Casimir bounds for Cr₁₂ as a square cupola

All 12 sites are Cr³⁺ (s = 3/2). H = Σ J Sᵢ·Sⱼ over 20 bonds (model values, cm⁻¹):
J = 20 on 1–2, 1–9, 2–9, 3–4, 3–10, 4–10, 5–6, 5–11, 6–11, 7–8, 7–12, 8–12
J = 8 on 1–8, 2–3, 4–5, 6–7, 9–10, 9–12, 10–11, 11–12
Bound E₀, the lowest of its 1.7×10⁷ energies, by splitting H into solvable pieces.

Bounds are rounded outwards (lower ones down, upper ones up). Gaps, the slack and its shares come from the printed numbers.

If H is a sum of pieces, E₀ is at least the sum of their lowest eigenvalues. S(A) sums the spins on the sites A, so S(A)² = Σ s(s+1) + 2Σ Sᵢ·Sⱼ. Two such spins of sizes a and b, coupled to c (written a ⊗ b → c), have S(A)·S(B) = [c(c+1) − a(a+1) − b(b+1)]/2. Images are under the 8 symmetries generated by (1 2)(3 8)(4 7)(5 6)(10 12) and (1 3 5 7)(2 4 6 8)(9 10 11 12).

Minimizing each bond, E₀ ≥ −12×20×(3/2)×(3/2 + 1) − 8×8×(3/2)×(3/2 + 1) = −1140. That would need S₉·S(1,2,10,12) = −4×3.75 = −15, below its minimum −10.5.

A star is a site with some of its neighbours. A linear program shares the couplings among stars:
  4 S₉·S(1,2,10,12) ≥ −4×(3/2)×(6 + 1) = −42; likewise S₁₀·S(3,4,9,11), S₁₁·S(5,6,10,12) and S₁₂·S(7,8,9,11)
  4 S₁·S(2,8,9) ≥ −4×(3/2)×(9/2 + 1) = −33 [8 images]
  6 S₁·S(2,9) ≥ −6×(3/2)×(3 + 1) = −36 [8 images]
  6 S₉·S(1,2) ≥ −6×(3/2)×(3 + 1) = −36; likewise S₁₀·S(3,4), S₁₁·S(5,6) and S₁₂·S(7,8)
Pairs in several pieces get their full J: 2×6 + 2×4 = 20 on 1–2, 1–9; 2×4 = 8 on 1–8, 9–10 (and pairs equivalent by symmetry). So E₀ ≥ −4×42 − 8×33 − 8×36 − 4×36 = −864. No weights do better: ⟨Sᵢ·Sⱼ⟩ = −3 on 1–2, 1–9, 2–9, 3–4, 3–10, 4–10, 5–6, 5–11, 6–11, 7–8, 7–12, 8–12; −2.25 on 1–8, 2–3, 4–5, 6–7, 9–10, 9–12, 10–11, 11–12 obeys all such inequalities at this energy. But it makes S(1,2,9)² = 11.25 + 2×(−3×3) = −6.75, below its minimum 0.75.

Adding triangles:
  10 S(1,2,9)² ≥ 10×(1/2)×(3/2) = 7.5; likewise S(3,4,10)², S(5,6,11)² and S(7,8,12)²
  4 S₉·S(10,12) ≥ −4×(3/2)×(3 + 1) = −24; likewise S₁₀·S(9,11), S₁₁·S(10,12) and S₁₂·S(9,11)
  8 S₁·S₈ ≥ −8×(3/2)×(3/2 + 1) = −30; likewise S₂·S₃, S₄·S₅ and S₆·S₇
Pairs in several pieces get their full J: 2×4 = 8 on 9–10 (and pairs equivalent by symmetry). Subtract the squares' s(s+1) terms, 120×3.75 = 450. So E₀ ≥ 4×7.5 − 4×24 − 4×30 − 450 = −636. Bicliques such as S(1,12)·S(8,9) gain nothing.

S(A)², S(B)² and S(A)·S(B) commute, so mixed pieces are solvable too, bonded or not:
  −(3/20) S₁·S(5,6,7,9,12) + (1/40) S(5,6,7,9,12)² is least at 3/2 ⊗ 9/2 → 6: −(3/20)×(27/4) + (1/40)×(99/4) = −63/160 [8 images]
  −(2/5) S(1,2,9)·S(3,4,10) + (7/40) S(1,2,9)² + (7/40) S(3,4,10)² is least at 1/2 ⊗ 1/2 → 1: −(2/5)×(1/4) + (7/40)×(3/4) + (7/40)×(3/4) = 13/80 [4 images]
  −(21/20) S(1,2,9)·S(3,8,10) + (11/8) S(1,2,9)² + (1/10) S(3,8,10)² is least at 3/2 ⊗ 9/2 → 6: −(21/20)×(27/4) + (11/8)×(15/4) + (1/10)×(99/4) = 87/160 [8 images]
  −(1/20) S(1,2,9)·S(5,11,12) + (1/40) S(1,2,9)² + (1/40) S(5,11,12)² is least at 1/2 ⊗ 1/2 → 1: −(1/20)×(1/4) + (1/40)×(3/4) + (1/40)×(3/4) = 1/40 [8 images]
  −(3/20) S(9,10)·S(1,4,5,8) + (3/20) S(9,10)² + (1/10) S(1,4,5,8)² is least at 0 ⊗ 0 → 0: −(3/20)×0 + (3/20)×0 + (1/10)×0 = 0 [4 images]
  (101/20) S₉·S(1,2,10,12) + (3/4) S(1,2,10,12)² is least at 3/2 ⊗ 5 → 7/2: (101/20)×(−9) + (3/4)×30 = −459/20 [4 images]
  (121/20) S₁·S(2,8,9) + (13/10) S(2,8,9)² is least at 3/2 ⊗ 5/2 → 1: (121/20)×(−21/4) + (13/10)×(35/4) = −1631/80 [8 images]
  −(1/4) S₁·S₁₂ ≥ −(1/4)×(3/2)×(3/2) = −9/16; likewise S₂·S₁₀, S₃·S₉, S₄·S₁₁, S₅·S₁₀, S₆·S₁₂, S₇·S₁₁ and S₈·S₉
  −(14/5) S₉·S₁₁ ≥ −(14/5)×(3/2)×(3/2) = −63/10; likewise S₁₀·S₁₂
Pairs in several pieces get their full J: 2×121/20 + 2×11/4 + 3/2 + 2×7/20 + 4×1/20 = 20 on 1–2; 13/5 + 1/20 − 3/20 − 2/5 − 2×21/20 = 0 on 1–3; 2×1/5 − 2/5 = 0 on 1–4; 2×1/5 − 2×1/20 − 2×3/20 = 0 on 1–5, 1–6; 2×121/20 + 2×1/5 + 2×1/20 − 2/5 − 4×21/20 = 8 on 1–8; 121/20 + 101/20 + 2×11/4 + 13/5 + 2×7/20 + 1/5 + 4×1/20 − 2×3/20 = 20 on 1–9; 3/2 + 3×1/20 − 1/20 − 3/20 − 2/5 − 21/20 = 0 on 1–10; 1/5 + 2×1/20 − 3×1/20 − 3/20 = 0 on 1–11; 13/5 + 3/2 + 1/20 − 1/20 − 2×3/20 − 1/4 − 2/5 − 3×21/20 = 0 on 1–12; 2×101/20 + 3/10 + 4×1/20 − 2×1/20 − 2/5 − 2×21/20 = 8 on 9–10; 2×3/2 − 4×1/20 − 14/5 = 0 on 9–11 (and pairs equivalent by symmetry). Subtract the squares' s(s+1) terms, (439/5)×(15/4) = 1317/4. So E₀ ≥ −8×63/160 + 4×13/80 + 8×87/160 + 8×1/40 − 4×459/20 − 8×1631/80 − 8×9/16 − 2×63/10 − 1317/4 = −2996/5.

Any state's mean energy bounds E₀ from above. A collinear state with 2, 4, 6, 8, 9, 11 down frustrates 2–9, 3–10, 6–11, 7–12 and gives −8×45 − 8×18 + 4×45 = −324. In a coupled state Sᵢ acts as gᵢS(A) (projection theorem), with g = 1 at first. Joining A to B adds the energy K times the product S(A)·S(B), where K = Σ J gᵢgⱼ over the bonds between them:
  S₅ with S₆, 3/2 ⊗ 3/2 → 1: product (2 − 3.75 − 3.75)/2 = −2.75, K = 20, energy −55; g scales by 1/2 and 1/2.
  S₃ with S₄, 3/2 ⊗ 3/2 → 1: product (2 − 3.75 − 3.75)/2 = −2.75, K = 20, energy −55; g scales by 1/2 and 1/2.
  S(3,4) with S₁₀, 1 ⊗ 3/2 → 1/2: product (0.75 − 2 − 3.75)/2 = −2.5, K = 2×20×(1/2) = 20, energy −50; g scales by (2 − 2.5)/0.75 = −2/3 and 5/3.
  S₇ with S₈, 3/2 ⊗ 3/2 → 1: product (2 − 3.75 − 3.75)/2 = −2.75, K = 20, energy −55; g scales by 1/2 and 1/2.
  S₁ with S₂, 3/2 ⊗ 3/2 → 1: product (2 − 3.75 − 3.75)/2 = −2.75, K = 20, energy −55; g scales by 1/2 and 1/2.
  S(5,6) with S₁₁, 1 ⊗ 3/2 → 1/2: product (0.75 − 2 − 3.75)/2 = −2.5, K = 2×20×(1/2) = 20, energy −50; g scales by (2 − 2.5)/0.75 = −2/3 and 5/3.
  S(1,2) with S₉, 1 ⊗ 3/2 → 1/2: product (0.75 − 2 − 3.75)/2 = −2.5, K = 2×20×(1/2) = 20, energy −50; g scales by (2 − 2.5)/0.75 = −2/3 and 5/3.
  S(1,2,9) with S(5,6,11), 1/2 ⊗ 1/2 → 1: product (2 − 0.75 − 0.75)/2 = 0.25, K = 0, energy 0; g scales by 1/2 and 1/2.
  S(7,8) with S₁₂, 1 ⊗ 3/2 → 1/2: product (0.75 − 2 − 3.75)/2 = −2.5, K = 2×20×(1/2) = 20, energy −50; g scales by (2 − 2.5)/0.75 = −2/3 and 5/3.
  S(1,2,5,6,9,11) with S(7,8,12), 1 ⊗ 1/2 → 1/2: product (0.75 − 2 − 0.75)/2 = −1, K = 2×8×(−1/3)×(−1/6) + 2×8×(5/6)×(5/3) = 208/9, energy −208/9; g scales by (2 − 1)/0.75 = 4/3 and −1/3.
  S(1,2,5…9,11,12) with S(3,4,10), 1/2 ⊗ 1/2 → 0: product (0 − 0.75 − 0.75)/2 = −0.75, K = 2×8×(−1/3)×(−2/9) + 2×8×(10/9)×(5/3) = 832/27, energy −208/9.
So E₀ ≤ −4×55 − 4×50 − 2×208/9 = −4196/9, with S = 0.

method | certified E₀ | relative gap to −531.41
20 bonds | ≥ −1140.00 | 115%
+ 76 stars | ≥ −864.00 | 63%
+ 4 triangles | ≥ −636.00 | 20%
+ 5 bicliques | ≥ −636.00 | 20%
54 pieces as above | ≥ −599.20 | 13%
best mixed pieces found on pairs, ≤ 6 connected sites, stars or bicliques (0.1 s) | ≥ −596.12 | 12%
SDP, ⟨O†O⟩ ≥ 0 for O linear in the spins (12 moments, <0.1 s) | ≥ −690.01 | 30%
SDP, O quadratic (321 moments, 0.4 s) | ≥ −551.54 | 3.8%
collinear | ≤ −324.00 | 39%
coupled | ≤ −466.22 | 12%
matrix-product state (80 multiplets kept, S = 0, 2 s) | ≤ −531.41 | 0

Uncertified ⟨Sᵢ·Sⱼ⟩, averaged over images, in the matrix-product state (coupled state in brackets): −1.66 (−2.75) on 1–2, −2.39 (−0.06) on 1–8, −1.58 (−1.25) on 1–9, −2.21 (−1.39) on 9–10. The last split's slack, −531.41 + 599.2 = 67.79, divides among its pieces by how far their means in that state (from unrounded correlations) exceed their minima:
piece | mean | minimum | share with images
−1.05 S(1,2,9)·S(3,8,10) + 1.375 S(1,2,9)² + 0.1 S(3,8,10)² | 4.12 | 87/160 | 42%
6.05 S₁·S(2,8,9) + 1.3 S(2,8,9)² | −18.5 | −20.3875 | 22%
5.05 S₉·S(1,2,10,12) + 0.75 S(1,2,10,12)² | −21.2 | −22.95 | 10%
−0.15 S(9,10)·S(1,4,5,8) + 0.15 S(9,10)² + 0.1 S(1,4,5,8)² | 1.1 | 0 | 6%
−0.15 S₁·S(5,6,7,9,12) + 0.025 S(5,6,7,9,12)² | 0.01 | −63/160 | 5%
−2.8 S₉·S₁₁ | −4.8 | −6.3 | 4%
−0.4 S(1,2,9)·S(3,4,10) + 0.175 S(1,2,9)² + 0.175 S(3,4,10)² | 0.86 | 0.1625 | 4%
−0.25 S₁·S₁₂ | −0.27 | −0.5625 | 3%
−0.05 S(1,2,9)·S(5,11,12) + 0.025 S(1,2,9)² + 0.025 S(5,11,12)² | 0.19 | 0.025 | 2%
Rounding makes the shares total 98%.